Local energies for Rydberg atoms with blockade on a cube

The bonds ⟨ij⟩ are 1–2, 1–4, 1–5, 2–3, 2–6, 3–4, 3–7, 4–8, 5–6, 5–8, 6–7, 7–8. Each atom is 0 or 1 (excited, at energy δ), and bonded atoms are never both excited. Each allowed flip has amplitude −g. Enclose the lowest eigenvalue E₀ for
  (a) g = 1; δ = −1
  (b) g = 2; δ = −3

Bounds are rounded outwards (lower ones down, upper ones up). Percentages come from the rounded numbers as printed.

(a) No off-diagonal element is positive, so by Perron–Frobenius some ground state is nonnegative and has every symmetry. Up to the site permutations (1 2 3 7 8 5)(4 6), (1 3)(5 7) and (1 6)(4 7), the amplitudes (with their weights) are ψ₁ on 00000000 (1), ψ₂ on 10000000 (8), ψ₃ on 10100000 (12), ψ₄ on 10000010 (4), ψ₅ on 10100100 (8), ψ₆ on 10100101 (2). The weight w counts the configurations that share an amplitude. H is symmetric for the squared norm Σ wψ², and ⟨H⟩ = Σ wψ(Hψ)/Σ wψ². On the amplitudes, H acts as
  (Hψ)₁ = −8ψ₂
  (Hψ)₂ = −ψ₁ − ψ₂ − 3ψ₃ − ψ₄
  (Hψ)₃ = −2ψ₂ − 2ψ₃ − 2ψ₅
  (Hψ)₄ = −2ψ₂ − 2ψ₄
  (Hψ)₅ = −3ψ₃ − 3ψ₅ − ψ₆
  (Hψ)₆ = −4ψ₅ − 4ψ₆
The row sums are −8, −6, −6, −4, −7, −8, so E₀ ≥ −8 (Gershgorin).

For any positive ψ, the lowest level is a weighted average of the entry-by-entry ratios Hψ/ψ, as the overlap of ψ with that nonnegative ground state shows. So the least ratio is a lower bound (Barta), while ⟨H⟩ is an upper bound. ψ = (4, 3, 3, 2, 4, 6) gives Hψ = (−24, −18, −20, −10, −27, −40), with ratios of about −6, −6, −6.67, −5, −6.75, −6.67. The least gives E₀ ≥ −27/4 = −6.75, and ⟨H⟩ = (−96 − 432 − 720 − 80 − 864 − 480)/(16 + 72 + 108 + 16 + 128 + 72) = −668/103 ≤ −6.4854.

ψ = (31, 25, 32, 11, 48, 75) gives Hψ = (−200, −163, −210, −72, −315, −492), with ratios of about −6.45, −6.52, −6.56, −6.55, −6.56, −6.56. The least gives E₀ ≥ −105/16 = −6.5625, and ⟨H⟩ = (−6200 − 32600 − 80640 − 3168 − 120960 − 73800)/(961 + 5000 + 12288 + 484 + 18432 + 11250) ≤ −6.5551.

Hence −6.5625 ≤ E₀ ≤ −6.5551, a gap of 0.29% of the trial energy's depth below the best unsymmetrized configuration (at −4). Numerically (uncertified) E₀ ≈ −6.55530, so the lower bound has 97% of the slack.

(b) Now
  (Hψ)₁ = −16ψ₂
  (Hψ)₂ = −2ψ₁ − 3ψ₂ − 6ψ₃ − 2ψ₄
  (Hψ)₃ = −4ψ₂ − 6ψ₃ − 4ψ₅
  (Hψ)₄ = −4ψ₂ − 6ψ₄
  (Hψ)₅ = −6ψ₃ − 9ψ₅ − 2ψ₆
  (Hψ)₆ = −8ψ₅ − 12ψ₆
The row sums are −16, −13, −14, −10, −17, −20, so E₀ ≥ −20.

ψ = (2, 2, 2, 1, 3, 5) gives Hψ = (−32, −24, −32, −14, −49, −84), with ratios of about −16, −12, −16, −14, −16.33, −16.8. The least gives E₀ ≥ −84/5 = −16.8, and ⟨H⟩ = (−64 − 384 − 768 − 56 − 1176 − 840)/(4 + 32 + 48 + 4 + 72 + 50) = −548/35 ≤ −15.6571.

ψ = (3, 3, 4, 2, 7, 13) gives Hψ = (−48, −43, −64, −24, −113, −212), with ratios of about −16, −14.33, −16, −12, −16.14, −16.31. The least gives E₀ ≥ −212/13 ≥ −16.3077, and ⟨H⟩ = (−144 − 1032 − 3072 − 192 − 6328 − 5512)/(9 + 72 + 192 + 16 + 392 + 338) ≤ −15.9764.

ψ = (14, 14, 23, 6, 44, 87) gives Hψ = (−224, −220, −370, −92, −708, −1396), with ratios of about −16, −15.71, −16.09, −15.33, −16.09, −16.05. The least gives E₀ ≥ −177/11 ≥ −16.0910, and ⟨H⟩ = (−3136 − 24640 − 102120 − 2208 − 249216 − 242904)/(196 + 1568 + 6348 + 144 + 15488 + 15138) ≤ −16.0543.

Hence −16.0910 ≤ E₀ ≤ −16.0543, a gap of 0.91% of the trial energy's depth below the best unsymmetrized configuration (at −12). Numerically E₀ ≈ −16.0553, so the lower bound has 97% of the slack.